Rydberg blockade on a 9×6 array, at detuning Δ = 1

54 atoms sit on a square grid of spacing 1:
  1  2  3  4  5  6
  7  8  9 10 11 12
 13 14 15 16 17 18
 19 20 21 22 23 24
 25 26 27 28 29 30
 31 32 33 34 35 36
 37 38 39 40 41 42
 43 44 45 46 47 48
 49 50 51 52 53 54
A radius of 1.6 blockades 173 pairs. No such pair may be doubly excited. In units of half the Rabi frequency, H = −Σ σˣᵢ − Δk on the allowed configurations, where k counts excited atoms and Δ = 1. Bound the lowest energy E₀.

Bounds, including those on Hψ/ψ, ⟨k⟩ and the cliques' levels, are rounded outwards (lower ones down, upper ones up). Widths come from the printed bounds.

Keeping the blockade only inside the cliques {1,2,7,8}, {3,4,9,10}, {5,6,11,12}, {13,14,19,20}, {15,16}, {17,18}, {21,22,27,28}, {23,24,29,30}, {25,26,31,32}, {33,34,39,40}, {35,36,41,42}, {37,38}, {43,44,49,50}, {45,46,51,52}, {47,48,53,54} enlarges the space, which can only lower the energy. Each clique is then a superatom whose drive grows as √size, with lowest level −(1 + √(1 + 4×4))/2 > −2.562 and −(1 + √(1 + 4×2))/2 = −2, so E₀ ≥ −12×2.562 − 3×2 = −36.744. Keeping it inside the larger parts {1…27} and {28…54}, with 12,077 and 12,077 states, certified diagonalization gives E₀ ≥ −15.543 − 15.543 = −31.086.

Off-diagonal elements are ≤ 0, so E₀ ≥ min Hψ/ψ for any ψ > 0 (Barta). The N(k) configurations with k excitations leave at most F(k) atoms free to be excited. Take ψ = 0.68ᵏ. Then Hψ/ψ (last column) is lowest for an excited set that leaves the most free:
k | N | F | −k/0.68 − k − 0.68F ≥
0 | 1 | 54 | −36.72
1 | 54 | 50 | −36.48
2 | 1258 | 46 | −36.23
3 | 16,664 | 42 | −35.98
4 | 139,366 | 38 | −35.73
5 | 773,360 | 36 | −36.84
6 | 2,916,232 | 32 | −36.59
7 | 7,537,926 | 28 | −36.34
8 | 13,325,156 | 24 | −36.09
9 | 15,911,678 | 20 | −35.84
10 | 12,533,186 | 18 | −36.95
11 | 6,266,426 | 14 | −36.7
12 | 1,878,922 | 10 | −36.45
13 | 314,632 | 6 | −36.2
14 | 27,824 | 2 | −35.95
15 | 1024 | 0 | −37.06
So this ψ gives E₀ ≥ −37.06. From above, ψ = 0.65ᵏ weights the rows by N×0.4225ᵏ ≈ 1, 22.8, 225, 1257, 4441, 10,412, 16,588, 18,115, 13,530, 6826, 2272, 480, 60.8, 4.30, 0.161, 0.00250. The unrounded weights give ⟨k⟩ ≥ 6.720, so E₀ ≤ −(1 + 2/0.65)⟨k⟩ ≤ −27.39.

Now let ψ be any function of k. Barta gives E₀ ≥ −36.39 if every ratio r(k) = ψ(k+1)/ψ(k) has F(k)r(k) ≤ 36.39 − k − k/r(k−1). Rounding each down:
  r(0) = 36.39/54 → 0.67388
  r(1) = (36.39 − 1 − 1/0.67388)/50 → 0.67812
  r(2) = (36.39 − 2 − 2/0.67812)/46 → 0.68349
  r(3) = (36.39 − 3 − 3/0.68349)/42 → 0.69049
  then 0.69992, 0.6735, 0.67129, 0.67722, 0.6907, 0.71798, 0.69233, 0.67868, 0.67086, 0.66864, 0.72598
and finally 36.39 − 15 − 15/0.72598 ≈ 0.73 ≥ 0. This is a tridiagonal eigenproblem with squared off-diagonals (k+1)F(k) = 54, 100, 138, 168, 190, 216, 224, 224, 216, 200, 198, 168, 130, 84, 30. Rayleigh's upper bound replaces F(k) by its mean (k+1)N(k+1)/N(k), giving 54, 93.2, 119, 134, 139, 136, 127, 113, 96.7, 78.8, 60.5, 43.2, 28.3, 17.3, 8.28.

Barta's and Rayleigh's bounds, each optimized separately, with parameters counted after symmetry and widths relative to the 12.46 that driving provably gains below −15:
  ψ(k), from the two tridiagonal eigenvalues (15 parameters): [−36.39, −27.46], 72%
The larger parts do better from below, and narrow that to [−31.086, −27.46], 29%.

Elsewhere ψ(k) gives [−11.20, −10.14] at Δ = −4, [−28.04, −21.63] at Δ = 0, [−46.53, −35.73] at Δ = 2 and [−301.55, −300.41] at Δ = 20. For large Δ the ends approach −15Δ − 30/Δ and −15Δ − 8.28/Δ.